Barta's bound for the XXZ model on a polyhedron of 18 quadrilaterals

For 20 spins 1/2, H = Σ (SᵢˣSⱼˣ + SᵢʸSⱼʸ + 2 SᵢᶻSⱼᶻ) over 36 bonds: the path 1–2–…–20, 1–4, 1–6, 2–11, 2–13, 3–10, 4–9, 5–8, 6–13, 7–14, 8–19, 9–20, 10–17, 11–16, 12–15, 14–19, 15–18, 17–20. Bound the lowest energy E with total Sᶻ = 0, and the step from E to the lowest energy with Sᶻ = 1.

Bounds are rounded outwards (lower ones down, upper ones up) unless marked “about”, and the stars' minima are rounded down. Errors and the step's range come from the printed bounds.

Rotating the sublattice {1,3,5,7,9,11,13,15,17,19} by π about z (Marshall) makes every exchange element −1/2, so E ≥ min Hψ/ψ for any ψ > 0 on the 184,756 configurations with 10 spins down. If a counts antiparallel bonds, ψ = 1 has Hψ/ψ = 18 − 1.5a. As a is at most 36 and averages 36×2×10×10/(20×19) = 360/19, −36 ≤ E ≤ −10.421.

Take ψ = tᵃ with t = 1.42. Exchanging an antiparallel bond's spins adds −½t^(the change in a) to the diagonal energy. The worst configuration at 13 of the 25 values of a:
a | configurations | down spins of the worst | Hψ/ψ
36 | 2 | {1,3,5,7,9,11,13,15,17,19} | −18 − ½(24t⁻⁵ + 12t⁻⁶) ≥ −20.811
30 | 68 | {1,3,5,7,10,11,13,15,17,19} | −12 − ½(t⁶ + 2t⁻¹ + 10t⁻³ + 2t⁻⁴ + 10t⁻⁵ + 5t⁻⁶) ≥ −19.967
28 | 268 | {2,4,6,7,9,10,12,14,16,18} | −10 − ½(2t³ + t² + 1 + 3t⁻¹ + t⁻² + 6t⁻³ + 4t⁻⁴ + 8t⁻⁵ + 2t⁻⁶) ≥ −18.031
26 | 1452 | {2,4,6…10,12,16,18} | −8 − ½(2t⁵ + t² + 2t⁻¹ + 2t⁻² + 12t⁻³ + 2t⁻⁴ + 4t⁻⁵ + t⁻⁶) ≥ −18.731
24 | 4906 | {1,3,5,7,10,11,14,15,17,19} | −6 − ½(2t⁶ + 8t⁻¹ + 2t⁻² + 12t⁻³) ≥ −19.607
22 | 13,764 | {1,3,5,7,10,11,13,16,17,18} | −4 − ½(t⁶ + t⁵ + 2t³ + 2t + 4t⁻¹ + 2t⁻² + 4t⁻³ + 4t⁻⁵ + 2t⁻⁶) ≥ −18.341
20 | 24,362 | {1,3,5,6,7,9,15,16,17,18} | −2 − ½(t⁶ + 2t⁵ + t³ + t² + 3t + 1 + 3t⁻¹ + 4t⁻³ + 2t⁻⁴ + t⁻⁵ + t⁻⁶) ≥ −19.091
18 | 25,316 | {3,4,6,7,9,10,13,14,15,17} | −½(2t⁶ + 2t³ + 2t² + 6t + 6t⁻¹) ≥ −19.451
16 | 15,564 | {1,3,5,6,7,10,15,16,17,18} | 2 − ½(t⁶ + 2t⁵ + t⁴ + 2t³ + 2t² + 5t + 3t⁻¹) ≥ −19.392
14 | 5352 | {4,5,7…12,15,16} | 4 − ½(2t⁶ + 2t⁵ + 4t³ + 2t² + 4t) ≥ −20.555
12 | 1224 | {3,4,5,8…12,15,16} | 6 − ½(4t⁵ + 4t⁴ + 4t³) ≥ −19.406
10 | 240 | {5,6,7,8,11…16} | 8 − ½(4t⁵ + 4t⁴ + 2t²) ≥ −13.696
8 | 14 | {1,2,6,7,11…16} | 10 − ½(2t⁶ + 6t⁵) ≥ −15.520
The other values of a give at least −19.752, so E ≥ −20.811. Raising t worsens the row a = 14, and lowering it a = 36. Numerically, those values of a hold <0.001% and 71% of the true state's weight.

For comparison, a star of d bonds with Sᶻ = m has its lowest level at −Δ/4 − ½√((d+1)²/4 + (Δ² − 1)m²) if |m| ≤ (d − 1)/2, where Δ = 2 is the zz coupling. Its polarized states, at Δd/4, lie higher. H is the sum of the stars of 3 and 4 bonds around {1,3,5,7,9,11,13,15,17,19}, with the minima −0.5 − ½√(2² + 3×1²) and −0.5 − ½√(2.5² + 3×1.5²), so E ≥ −4×1.823 − 6×2.303 = −21.11.

The eigenvector certifies −19.71172 ≤ E ≤ −19.71171. Barta's and Rayleigh's bounds, each optimized, with parameters counted after symmetry and errors relative to that upper end:
  tᵃ (1 parameter, 0.6 s): −20.779 (5.4%) and −19.149 (2.9%)
  a factor per bond (10 parameters, 0.6 s): −20.637 (4.7%) and −19.185 (2.7%)
  + pairs at distance 2 (26 parameters, 2 s): −20.074 (1.8%) and −19.321 (2.0%)
  + all pairs (50 parameters, 3 s): −19.929 (1.1%) and −19.453 (1.3%)
Rayleigh's best t is about 1.723, and at its unrounded value Barta's bound is about −61.8.

With 9 spins down, such functions give [−18.083, −16.983]. So by them alone the step lies between −18.083 + 19.453 = 1.37 and −16.983 + 19.929 = 2.946. That sector's eigenvector certifies [−17.24273, −17.24272], and the two eigenvectors narrow the difference to [2.46898, 2.469].